Weighted clusters for the spin-1/2 Heisenberg model in a field on a 1/4-depleted simple cubic lattice, J = (0.8, 0.2, 1, 1), h = 2.5

Spins 1/2 sit on an infinite simple cubic lattice with 1/4 of its sites removed. Its 3D cell has six sites (A1 to A4, B1, B2), and A3(0,0,−1) is A3 shifted by (0,0,−1) cells. Each cell's 14 bonds form four symmetry classes:
class 1, J₁ = 0.8: A1–A3(0,0,−1), A1–A3(−1,0,−1), A2–A4(0,1,0), A2–A4(1,1,0) (making chains)
class 2, J₂ = 0.2: A1–A2, A1–A2(−1,0,0), A3–A4, A3–A4(1,0,0) (making chains)
class 3, J₃ = 1: B1–B2, B1–B2(1,0,0) (making chains)
class 4, J₄ = 1: A1–B2, A2–B1, A3–B1, A4–B2 (making three-site paths)
H = Σ J Sᵢ·Sⱼ − h Σ Sᶻᵢ counts each bond once, with h = 2.5 and ħ = 1. Bound the ground-state energy per site, e.

Bounds are rounded outwards (lower ones down, upper ones up), and the levels in the term-by-term sum down. Unless stated otherwise, gaps and percentages come from the printed numbers.

Let c₁, c₂, c₃, c₄ be the means of ⟨S·S⟩ over each class and m(A), m(B) those of ⟨Sᶻ⟩ over each letter's sites. Then e = (8/15)c₁ + (2/15)c₂ + (1/3)c₃ + (2/3)c₄ − (5/3)m(A) − (5/6)m(B). Let each bond take the field (5/6)|J| from an A site and 0.625 |J| from a B site. One bond splits by its total Sᶻ, with levels −0.6, 0.2, −7/15, 13/15 in class 1; −0.15, 0.05, −7/60, 13/60 in class 2; −0.75, 0.25, −0.375, 0.875 in class 3; −0.25 ± √(0.5² + (5/48)²), −23/48, 47/48 in class 4. Term by term, e ≥ −(2/3) × 0.6 − (2/3) × 0.15 − (1/3) × 0.75 − (2/3) × 0.7608 = −1.2572.

Any state bounds e from above. These repeat a unit along the given cell vectors, perhaps with commuting or disjoint gates on top, so that interval arithmetic can evaluate them on the infinite lattice.
optimized unit | repeated by | e ≤
six unentangled spins | (1,0,0) (0,1,0) (0,0,1) | −0.8935
six spins with 14 commuting gates exp(−iθSᶻSᶻ), one a bond, in local axes | (1,0,0) (0,1,0) (0,0,1) | −0.9215
one 12-site cluster | (1,1,0) (1,0,1) (0,1,1) | −0.9186
one 12-site cluster joined by three 4-site gates | (1,1,0) (1,0,1) (0,1,1) | −0.9295

For Anderson's cluster bound, spread one cell's total couplings, 3.2 for c₁, 0.8 for c₂, 2 for c₃, 4 for c₄, −10 for m(A) and −5 for m(B), over the matching terms in a cluster, to make an operator W. Averaged over its symmetry copies, ⟨W⟩ = 6e in the ground state, so e ≥ λ/6 for its lowest eigenvalue λ. The weights can be tuned, and other terms added with weights that cancel over equivalent places, since neither changes that average. These are five of 38 clusters tried with tuned weights, each the best trade-off of bound and simplicity in its size range, except III, picked as a weaker contrast:
I, a class-4 bond with five of its seven neighbours and one further site: A1, B2, A4, A3(0,0,−1), A3(−1,0,−1), A4(0,0,−1), B1, B1(−1,0,0)
II, A1 with its five neighbours and four further sites: A1, B2, A2, A2(−1,0,0), A4(0,1,0), A4, A3(0,0,−1), A3(−1,0,−1), B1, B1(−1,0,0)
III, a class-3 bond with four of its six neighbours and four further sites: B1, B2, A1, A2, A3, A4, A1(0,0,1), A2(0,−1,0), A3(0,0,−1), A4(0,1,0)
IV, a square with eight of its ten neighbours: A1, A2, B1, B2, A1(1,0,0), A2(−1,0,0), A3(0,0,−1), A4(0,1,0), B1(−1,0,0), B2(1,0,0), A3, A4
V, a square with its ten neighbours: A1, A2, B1, B2, A1(1,0,0), A2(−1,0,0), A3(0,0,−1), A4(0,1,0), B1(−1,0,0), B2(1,0,0), A3, A4, A3(−1,0,−1), A4(1,1,0)

The table has certified lower bounds on e, with the number of free weights in brackets. The gap is from a row's best bound to the best trial state's energy, relative to that energy's magnitude, 0.9295.
cluster | sites | bonds by class | equal weights | tuned weights | added pair terms | added three-site terms | gap | seconds
I | 8 | 2+2+2+2 | −1.2405 | −0.9733 (5) | −0.9707 (9) | −0.9703 (18) | 4.4% | 0.3
II | 10 | 4+2+2+4 | −1.0737 | −0.9650 (8) | −0.9583 (26) | −0.9579 (82) | 3.1% | 2
III | 10 | 4+2+1+4 | −1.0398 | −0.9832 (1) | none free | none free | 5.8% | 0.5
IV | 12 | 4+4+3+6 | −1.0155 | −0.9575 (10) | −0.9549 (38) | −0.9538 (185) | 2.6% | 11
V | 14 | 6+4+3+6 | −1.0354 | −0.9523 (12) | −0.9470 (58) | not run | 1.9% | 22
On V, tuned weights close 78% of the gap from −1.0354 and added pair terms 5.0%. The 8 sites of I beat the 10 of III by 0.0129.

Number the sites of IV from 1 to 12. Each row's terms share its weight evenly.
for | terms | equal weight | mean in a ground state of that W | tuned weight
c₁ | 1–7, 2–8 | 1.6 | −0.264 | 2.2
c₁ | 5–7, 6–8 | 1.6 | −0.394 | 1
c₂ | 1–2 | 0.2 | −0.062 | 0.4
c₂ | 1–6, 2–5 | 0.4 | −0.101 | 0.4
c₂ | 11–12 | 0.2 | 0.184 | 0
c₃ | 3–4 | 2/3 | −0.426 | 1
c₃ | 3–10, 4–9 | 4/3 | −0.211 | 1
c₄ | 1–4, 2–3 | 4/3 | −0.269 | 2.3
c₄ | 3–11, 4–12 | 4/3 | −0.110 | 1.2
c₄ | 5–10, 6–9 | 4/3 | −0.152 | 0.5
m(A) | 1, 2 | −2.5 | 0.272 | −4.9
m(A) | 5, 6 | −2.5 | 0.179 | −1.5
m(A) | 7, 8 | −2.5 | 0.160 | −2.7
m(A) | 11, 12 | −2.5 | 0.463 | −0.9
m(B) | 3, 4 | −2.5 | 0.061 | −4.2
m(B) | 9, 10 | −2.5 | 0.366 | −0.8
Equal weights let m(A) be 0.160 on site 7 but 0.463 on the equivalent site 11. Tuning gives these two terms the weights −1.4 and −0.45, and both means become 0.355 in a mixture of the tuned W's lowest states. For total Sᶻ = 2, 3, 4, 5, 6, W's lowest levels are −5.5920, −5.7449, −5.7464, −5.5795, −5.0000, and no other sector goes below the least of them. With these rounded weights, interval Cholesky factorization proves W ≥ −5.7465, so e ≥ −0.9578. The table's −0.9575 comes from a separate certificate, with the weights tuned to seven decimals.

That optimum still tells apart operators that the lattice makes equivalent. Added terms equalize the sets (a) and (b) in turn, each the best of up to four tried, using eight of the 28 further free weights.
set | added terms | mean just before its turn | weight
(a) | SˣSˣ + SʸSʸ on 1–3, 2–4 | 0.144 | −0.44
(a) | SˣSˣ + SʸSʸ on 1–9, 2–10 | 0.163 | 0.15
(a) | SˣSˣ + SʸSʸ on 3–5, 4–6 | 0.137 | −0.47
(a) | SˣSˣ + SʸSʸ on 3–12, 4–11 | 0.147 | 0.13
(a) | SˣSˣ + SʸSʸ on 9–12, 10–11 | 0.177 | 0.63
(b) | Sᶻ₁Sᶻ₃, Sᶻ₂Sᶻ₄ | 0.067 | −0.14
(b) | Sᶻ₁Sᶻ₉, Sᶻ₂Sᶻ₁₀ | 0.067 | −0.13
(b) | Sᶻ₃Sᶻ₅, Sᶻ₄Sᶻ₆ | 0.067 | −0.13
(b) | Sᶻ₄Sᶻ₁₁, Sᶻ₃Sᶻ₁₂ | 0.069 | 0.16
(b) | Sᶻ₁₀Sᶻ₁₁, Sᶻ₉Sᶻ₁₂ | 0.074 | 0.24
The 16 earlier weights are now 2.16, 1.04, 0.4, 0.4, 0, 0.94, 1.06, 2.31, 1.24, 0.45, −4.98, −1.72, −2.68, −0.62, −4.29, −0.71. With this rounding, W ≥ −5.7318, so e ≥ −0.9553, a gain of 0.0025. With unrounded weights, the two steps bring 90% and 10% of the gain. The table's −0.9549 comes from a separate certificate, with all 38 free weights tuned to seven decimals.

The best lower bound is the table's entry for V with added pair terms, whose certificate isn't printed. So −0.9470 ≤ e ≤ −0.9295, which is 0.0360 to 0.0535 below the unentangled state's −0.8935. Diagonalizing 12 sites with periods (2,0,0) (0,1,0) (0,0,1) gives an uncertified −0.9510, which the lower bound rules out for the infinite lattice.
uncertified mean | optimum of cluster V | best trial state | difference × coefficient in e
c₁ | 0.0123 | 0.0351 | 0.0122
c₂ | 0.0299 | 0.0468 | 0.0023
c₃ | −0.2343 | −0.2211 | 0.0044
c₄ | −0.1209 | −0.1005 | 0.0136
m(A) | 0.3733 | 0.3797 | −0.0107
m(B) | 0.2120 | 0.2173 | −0.0044
The last column adds up to 0.0174, which differs from cluster V's gap of 0.0175 owing to rounding.

Retuning cluster IV, without added terms, at other values of h gives these bounds, beside some of its uncertified means:
h | e ≥ | m(A) | m(B)
1 | −0.6794 | 0.09 | 0.07
1.5 | −0.7391 | 0.17 | 0.12
2 | −0.8292 | 0.26 | 0.17
3 | −1.1266 | 0.43 | 0.28
3.5 | −1.3334 | 0.48 | 0.40
4.5 | −1.8334 | 0.50 | 0.50
Used as a trial state at another h, the original ground state has energy e + (−(2/3)m(A) − (1/3)m(B))(h − 2.5), which can't be below that row's bound. Since e ≤ −0.9295, h = 3 gives (2/3)m(A) + (1/3)m(B) ≤ (−1.1266 + 0.9295)/(−0.5) ≤ 0.395 and h = 2 gives (2/3)m(A) + (1/3)m(B) ≥ (−0.8292 + 0.9295)/0.5 ≥ 0.200.